10 + 4 unequal charges on the sphere S² with the inverse-cube repulsion 1/r³

14 classical particles lie on the unit sphere in ℝ³: 10 of kind A with charge q = 1 and 4 of kind B with charge q = 10. A pair at chord distance r has the energy qq′ times 1/r³. Enclose the lowest total energy E₀.

Bounds are rounded outwards (lower ones down, upper ones up). Unless stated otherwise, gaps come from the printed bounds, and shares of the gap are rounded so that they add up.

With t = x·y = 1 − r²/2, two unit charges have f(t) = 1/(2 − 2t)^(3/2). The zonal polynomials of S² are P₁ = t, P₂ = (3t² − 1)/2, P₃ = (5t³ − 3t)/2, P₄ = (35t⁴ − 30t² + 3)/8, … By the addition theorem, Σ_ij z_i z_j P_k(t_ij) ≥ 0 for any weights z.

First take z = q. Then any h = Σ c_k P_k ≤ f with c₁, c₂, … ≥ 0 gives E₀ ≥ [2500c₀ − 410h(1)]/2, as Σq = 50 and Σq² = 410. That is the Delsarte–Yudin problem for M = 250/41 ≈ 6.098 equal particles. If their low multipoles vanished, a particle's partners would have Σ t^j = M⟨t^j⟩ − 1, with the uniform average ⟨t^j⟩, that is −1, 1.0325, −1, 0.2195, … The best h of degree m touches f at the nodes t of their Gauss or Radau rule, with weights w, and proves 205 Σ w f. The table uses the unrounded t and w.
m | t (w) | f(t) | lower bound
1 | −0.196 (5.1) | 0.2702 | 282
2 | −1 (1.03), 0.008 (4.07) | 0.1250, 0.3578 | 324.6
3 | −0.969 (1.1), 0.016 (4) | 0.1279, 0.3622 | 325.7

A single h touches f at the same t for all pairs, whatever their charges. Instead give pairs of the kinds a and b their own h_ab = c_ab + Σ G_k[a, b] P_k ≤ f. If the matrices G_k are positive semidefinite, each multipole term T_k = ½ Σ_ij q_i q_j G_k[a_i, a_j] P_k(t_ij) is nonnegative, and E is a constant plus Σ_pairs qq′(f − h_ab) + Σ T_k. A certificate of degree 4, checked in interval arithmetic, is
h_AA = 0.8938 + 2.048 P₁ + 2.29 P₂ + 1.882 P₃ + 0.87 P₄
h_AB = 0.686 + 1.066 P₁ + 0.77 P₂ + 0.335 P₃ + 0.063 P₄
h_BB = 0.4759 + 0.555 P₁ + 0.259 P₂ + 0.06 P₃ + 0.005 P₄
The G_k pass an exact positivity test, with determinants 0.00028, 0.00021, 0.00070, 0.00038. The constant is qq′c_ab for each pair, less ½q² Σ_k G_k[a, a] for each particle:
E₀ ≥ 45 × 0.8938 + 400 × 0.686 + 600 × 0.4759 − 5 × 7.09 − 200 × 0.879 = 388.911.

Semidefinite programs give the best certificates. The middle columns are the dual optimum's nearest shell with at least 0.05 partners, as t (partners), and are uncertified.
degree | A around A | A around B | B around B | lower bound | seconds
1 | 0.104 (9) | −0.076 (10) | −0.293 (3) | 289 | 0.06
2 | 0.445 (5.54) | 0.197 (8.35) | −0.167 (2.4) | 347.9 | 0.09
4 | 0.715 (3.13) | 0.353 (6.55) | −0.213 (2.6) | 389.3 | 0.1
5 | 0.726 (2.49) | 0.394 (6.25) | −0.189 (2.22) | 395.75 | 0.1
6 | 0.73 (2.02) | 0.427 (5.97) | −0.152 (1.41) | 400.19 | 0.2
10 | 0.718 (1.97) | 0.438 (5.87) | −0.162 (1.22) | 400.91 | 0.3
18 | 0.717 (1.97) | 0.439 (5.87) | −0.161 (1.19) | 400.92 | 0.6

The best of 800 numerical descents (point group C2) has its nearest pairs in these ranges (up to four in a row).
pairs | t (partners) | energy of all such pairs
A around A | 0.79 to 0.67 (2.2), 0.37 (0.4), 0.15 to 0.14 (0.8), 0.02 to −0.03 (0.8) | 39.12
A around B | 0.48 to 0.44 (4), 0.38 to 0.36 (1), 0.25 (0.5), −0.05 (0.5) | 217.58
B around B | −0.08 to −0.11 (1.5), −0.53 to −0.55 (1.5) | 147.61
So 400.92 ≤ E₀ ≤ 404.31. Relative to the upper bound, the gap is 19% with a single h of degree 3, and with matrices 29% at degree 1, 14% at 2, 3.7% at 4, 2.1% at 5, 1.0% at 6, 0.84% at 10 and 0.84% at 18.

From unrounded values, the last gap comes from f − h on AB pairs (31%), f − h on AA pairs (18%), T₁ (12%), T₄ (10%) and other terms, each no larger (29% in all). In the degree-18 certificate, the top eigenvectors of G₁, G₂, …, times the charges, weight a B 4.56, 3.01, 1.52, 0.15, −0.95, −1.49, −0.82 times as much as an A, against the charge ratio 10.